Testing whether energies add for a linear rotor in an axial field

(a) A linear rotor has H = L² + V with V = −2 cos θ − cos³θ, in units of its rotational constant. E₀ is its lowest energy. The ground state has no node, so work among functions of θ alone. Here ∇²ψ = ψ″ + ψ′ cot θ, with weight sin θ. With c = cos θ ∈ [−1, 1], V = −c³ − 2c. Let e₁ and e₂ be the corresponding energies with V replaced by V₁ = −2c and by V₂ = −c³. Prove or refute the claim E₀ ≥ e₁ + e₂.
(b) As in (a), with V = −2 cos θ − 6 cos³θ (which becomes −6c³ − 2c) and V₂ = −6c³.
(c) As in (a), with V = −2 cos θ − 10 cos³θ (which becomes −10c³ − 2c) and V₂ = −10c³.

Bounds are rounded outwards (lower ones down, upper ones up). Percentages and bounds on e₁ + e₂ come from the rounded numbers as printed.

(a) Adding the two Hamiltonians counts the kinetic energy twice, so the claim is not automatic. For real W(θ), integrating ‖ψ′ + Wψ‖² by parts gives H = A†A + U, with A = d/dθ + W and U = V + div W − W², where div W = W′ + W cot θ. As A†A ≥ 0, H ≥ inf U, and a number lies under U if the difference can be written with no negative term.

For V₁. With W = (bc + a) sin θ, U = b²c⁴ + 2abc³ + (a² − b² + 3b)c² + (−2ab + 2a − 2)c − a² − b, and inf U is largest near a = 0.843 and b = −0.135. For W = (4/5 − c/10) sin θ,
  div W = −3c²/10 + 8c/5 + 1/10 and W² = −c⁴/100 + 4c³/25 − 63c²/100 − 4c/25 + 16/25
  U = c⁴/100 − 4c³/25 + 33c²/100 − 6c/25 − 27/50
  U + 3/5 = (1 − c)[(27/200)(c − 2/3)² + c²(3/200 − c/100)] ≥ 0
so e₁ ≥ −3/5 = −0.6.

For V₂. With W = (bc² + a) sin θ, U = b²c⁶ + (2ab − b²)c⁴ + (4b − 1)c³ + (a² − 2ab)c² + (2a − 2b)c − a², and inf U is largest near a = 0.246 and b = 0.238. For W = (c²/4 + 1/4) sin θ,
  div W = c³ and W² = −c⁶/16 − c⁴/16 + c²/16 + 1/16
  U = c⁶/16 + c⁴/16 − c²/16 − 1/16
  U + 2/27 = c⁶/16 + c⁴/16 − c²/16 + 5/432 = (c² − 1/3)²(c²/16 + 5/48) ≥ 0
so e₂ ≥ −2/27 > −0.08.

For V. Take ψ = 1 + c, so that ψ′ = −sin θ. Averaging over the normalized measure, ⟨cⁿ⁺²⟩/⟨cⁿ⟩ = (n + 1)/(n + 3) and odd moments vanish, so ⟨c²⟩ = 1/3 and ⟨c⁴⟩ = 1/5. Then
  norm = ⟨c² + 2c + 1⟩ = 1/3 + 1 = 4/3
  kinetic = ⟨−c² + 1⟩ = −1/3 + 1 = 2/3
  potential = ⟨−c⁵ − 2c⁴ − 3c³ − 4c² − 2c⟩ = −2/5 − 4/3 = −26/15
and E₀ ≤ (2/3 − 26/15)/(4/3) = −4/5 = −0.8.

So E₀ ≤ −0.80 < −0.68 ≤ e₁ + e₂, and the claim is false. Numerically (uncertified) e₁ ≈ −0.557, e₂ ≈ −0.061 and E₀ ≈ −0.886, so the sum is off by 13% of the zero-point energy (2.11).

(b) For V₁. With W = a sin θ, U = a²c² + (2a − 2)c − a², and inf U is largest near a = 0.725. For W = (2/3) sin θ,
  div W = 4c/3 and W² = 4/9 − 4c²/9
  U = 4c²/9 − 2c/3 − 4/9
  U + 25/36 = 4c²/9 − 2c/3 + 1/4 = (4/9)(c − 3/4)² ≥ 0
so e₁ ≥ −25/36 > −0.70.

For V₂. With W = (bc² + a) sin θ, U = b²c⁶ + (2ab − b²)c⁴ + (4b − 6)c³ + (a² − 2ab)c² + (2a − 2b)c − a², and inf U is largest near a = 1.28 and b = 0.877. For W = (5c²/6 + 5/4) sin θ,
  div W = 10c³/3 + 5c/6 and W² = −25c⁶/36 − 25c⁴/18 + 25c²/48 + 25/16
  U = 25c⁶/36 + 25c⁴/18 − 8c³/3 − 25c²/48 + 5c/6 − 25/16
  U + 23/12 = (c − 9/10)²[(c + 2/5)²[(25/36)(c + 1/2)² + 2731/1512] + (325/756)(c + 19/100)²] + (8161/96000 − 1771c/24000) ≥ 0
so e₂ ≥ −23/12 > −1.92.

For V. Take ψ = 1 + 3c + 2c², so that ψ′ = (−4c − 3) sin θ. Averaging over the normalized measure, ⟨cⁿ⁺²⟩/⟨cⁿ⟩ = (n + 1)/(n + 3) and odd moments vanish, so ⟨c²⟩ = 1/3, ⟨c⁴⟩ = 1/5 and ⟨c⁶⟩ = 1/7. Then
  norm = ⟨4c⁴ + 12c³ + 13c² + 6c + 1⟩ = 4/5 + 13/3 + 1 = 92/15
  kinetic = ⟨−16c⁴ − 24c³ + 7c² + 24c + 9⟩ = −16/5 + 7/3 + 9 = 122/15
  potential = ⟨−24c⁷ − 72c⁶ − 86c⁵ − 60c⁴ − 32c³ − 12c² − 2c⟩ = −72/7 − 12 − 4 = −184/7
and E₀ ≤ (122/15 − 184/7)/(92/15) = −953/322 < −2.95.

So E₀ ≤ −2.95 < −2.62 ≤ e₁ + e₂, and the claim is false. Numerically (uncertified) e₁ ≈ −0.557, e₂ ≈ −1.743 and E₀ ≈ −3.205, so the sum is off by 19% of the zero-point energy (4.80).

(c) For V₁. With W = a sin θ, U = a²c² + (2a − 2)c − a², and inf U is largest near a = 0.725. For W = (2/3) sin θ,
  div W = 4c/3 and W² = 4/9 − 4c²/9
  U = 4c²/9 − 2c/3 − 4/9
  U + 25/36 = 4c²/9 − 2c/3 + 1/4 = (4/9)(c − 3/4)² ≥ 0
so e₁ ≥ −25/36 > −0.70.

For V₂. With W = (bc + a) sin θ, U = b²c⁴ + (2ab − 10)c³ + (a² − b² + 3b)c² + (2a − 2ab)c − a² − b, and inf U is largest near a = 1.52 and b = 1.50. For W = (61c/40 + 3/2) sin θ,
  div W = 183c²/40 + 3c − 61/40 and W² = −3721c⁴/1600 − 183c³/40 + 121c²/1600 + 183c/40 + 9/4
  U = 3721c⁴/1600 − 217c³/40 + 7199c²/1600 − 63c/40 − 151/40
  U + 4 = (c − 5/6)²[(3721/1600)(c − 1/3)² + (7c/4800 + 511/11520)] + (91c/17280 + 2039/138240) ≥ 0
so e₂ ≥ −4.

For V. Take ψ = 1 + 5c + 5c², so that ψ′ = (−10c − 5) sin θ. Averaging over the normalized measure, ⟨cⁿ⁺²⟩/⟨cⁿ⟩ = (n + 1)/(n + 3) and odd moments vanish, so ⟨c²⟩ = 1/3, ⟨c⁴⟩ = 1/5 and ⟨c⁶⟩ = 1/7. Then
  norm = ⟨25c⁴ + 50c³ + 35c² + 10c + 1⟩ = 5 + 35/3 + 1 = 53/3
  kinetic = ⟨−100c⁴ − 100c³ + 75c² + 100c + 25⟩ = −20 + 25 + 25 = 30
  potential = ⟨−250c⁷ − 500c⁶ − 400c⁵ − 200c⁴ − 80c³ − 20c² − 2c⟩ = −500/7 − 40 − 20/3 = −2480/21
and E₀ ≤ (30 − 2480/21)/(53/3) = −1850/371 < −4.98.

So E₀ ≤ −4.98 < −4.70 ≤ e₁ + e₂, and the claim is false. Numerically (uncertified) e₁ ≈ −0.557, e₂ ≈ −3.946 and E₀ ≈ −5.571, so the sum is off by 17% of the zero-point energy (6.43).